Frustrating spins 3/2 on a three-bladed propeller of triangles

All 7 sites have spin s = 3/2. H = Σ J Sᵢ·Sⱼ over 9 bonds:
J = 3 on 1–7
J = 1 on 1–2, 1–3, 1–4, 1–5, 6–7
J = x on 1–6, 2–3, 4–5
As x rises from 0, bound the first point x* at which the ground state's total spin changes.

Bounds are rounded outwards (lower ones down, upper ones up), and the intercepts and slopes of the states' lines are rounded up. Percentages come from the printed bounds.

Write H = A + xB. For x ≤ 0, Lieb–Mattis applies to the sublattices {1,6} and {2,3,4,5,7}, of spins 2×3/2 = 3 and 5×3/2 = 15/2, so S = 9/2. Let E be the lowest energy with S = 9/2, and F that of the other 10 sectors. Certified diagonalization (0.1 s) gives, at x = 0:
S | multiplets | energy ≥ | slope ⟨B⟩ ≤
1/2 | 210 | −15.722 | −3.280
3/2 | 364 | −17.004 | −1.263
5/2 | 426 | −18.334 | 0.745
7/2 | 400 | −19.697 | 3.749
9/2 | 315 | −21.085 | 6.750
11/2 | 210 | −20.097 | 5.816
13/2 | 119 | −18.685 | 4.619
15/2 | 56 | −16.546 | 3.065
The 3 sectors left out have energy ≥ −7.263.

Split B into solvable pieces:
  S₁·S₆ ≥ −(3/2)×(3/2 + 1) = −3.75
  S₂·S₃ ≥ −(3/2)×(3/2 + 1) = −3.75; likewise S₄·S₅
So B ≥ −3.75 − 2×3.75 = −11.25. By Weyl, F ≥ −20.097 − 11.25x while E's state at x = 0 gives E ≤ −21.084 + 6.75x, so x* ≥ 0.987/18 ≥ 0.0548.

E and F are concave, so they lie above their chords and below their states' lines ⟨A⟩ + x⟨B⟩. The spin holds while one of E's lines is under F's chords, and has changed once one of F's lines is under E's chords. A coarse scan first finds the spin changed at x = 0.5, so start there.
x = 0.5: E ≥ −17.71 with line −21.084 + 6.75x, and F ≥ −17.963 (S = 5/2) with line −18.333 + 0.742x.
  −21.084 + 6.75x minus F's chord is −0.987 at 0 and 0.254 at 0.5, so x* ≥ 0.5×0.987/1.241 ≥ 0.397.
  −18.333 + 0.742x minus E's chord is 2.752 at 0 and −0.252 at 0.5, so x* ≤ 0.5×2.752/3.004 ≤ 0.459.
x = 0.43: E ≥ −18.182 with line −21.084 + 6.75x, and F ≥ −18.086 (S = 7/2) with line −19.696 + 3.748x.
  [0, 0.43] is safe: at worst, at 0.43, −18.181 < −18.086.
  −21.084 + 6.75x minus F's chord is −0.0955 at 0.43 and 0.254 at 0.5, so x* ≥ 0.43 + 0.07×0.0955/0.3495 ≥ 0.4491.
  −18.333 + 0.742x minus E's chord is 0.16806 at 0.43 and −0.252 at 0.5, so x* ≤ 0.43 + 0.07×0.16806/0.42006 ≤ 0.4581.
x = 0.46: E ≥ −17.9793 with line −21.084 + 6.7496x, and F ≥ −17.9921 (S = 5/2) with line −18.3331 + 0.7417x.
  −21.084 + 6.7496x minus F's chord is −0.095672 at 0.43 and 0.012916 at 0.46, so x* ≥ 0.43 + 0.03×0.095672/0.108588 ≥ 0.4564.
  −18.3331 + 0.7417x minus E's chord is 0.167831 at 0.43 and −0.012618 at 0.46, so x* ≤ 0.43 + 0.03×0.167831/0.180449 ≤ 0.4580.
x = 0.457: E ≥ −17.9996 with line −21.084 + 6.7496x, and F ≥ −17.9943 (S = 5/2) with line −18.3331 + 0.7417x.
  [0.43, 0.457] is safe: at worst, at 0.457, −17.999 < −17.995.
  −21.084 + 6.7496x minus F's chord is −0.0051328 at 0.457 and 0.012916 at 0.46, so x* ≥ 0.457 + 0.003×0.0051328/0.0180488 ≥ 0.4578.

So 0.4578 ≤ x* ≤ 0.4580. The width is 0.044% of the lower end, and Weyl's bound reached 12% of that end. To first order in x, S = 5/2 would cross at (−18.334 + 21.085)/(6.75 − 0.745) ≈ 0.458. Classical spins start to cant near 0.500. Further diagonalization finds a ground state with S = 5/2 at x = 0.459, 0.5 and 1; S = 3/2 at x = 1.5, 2, 3, 5 and 10.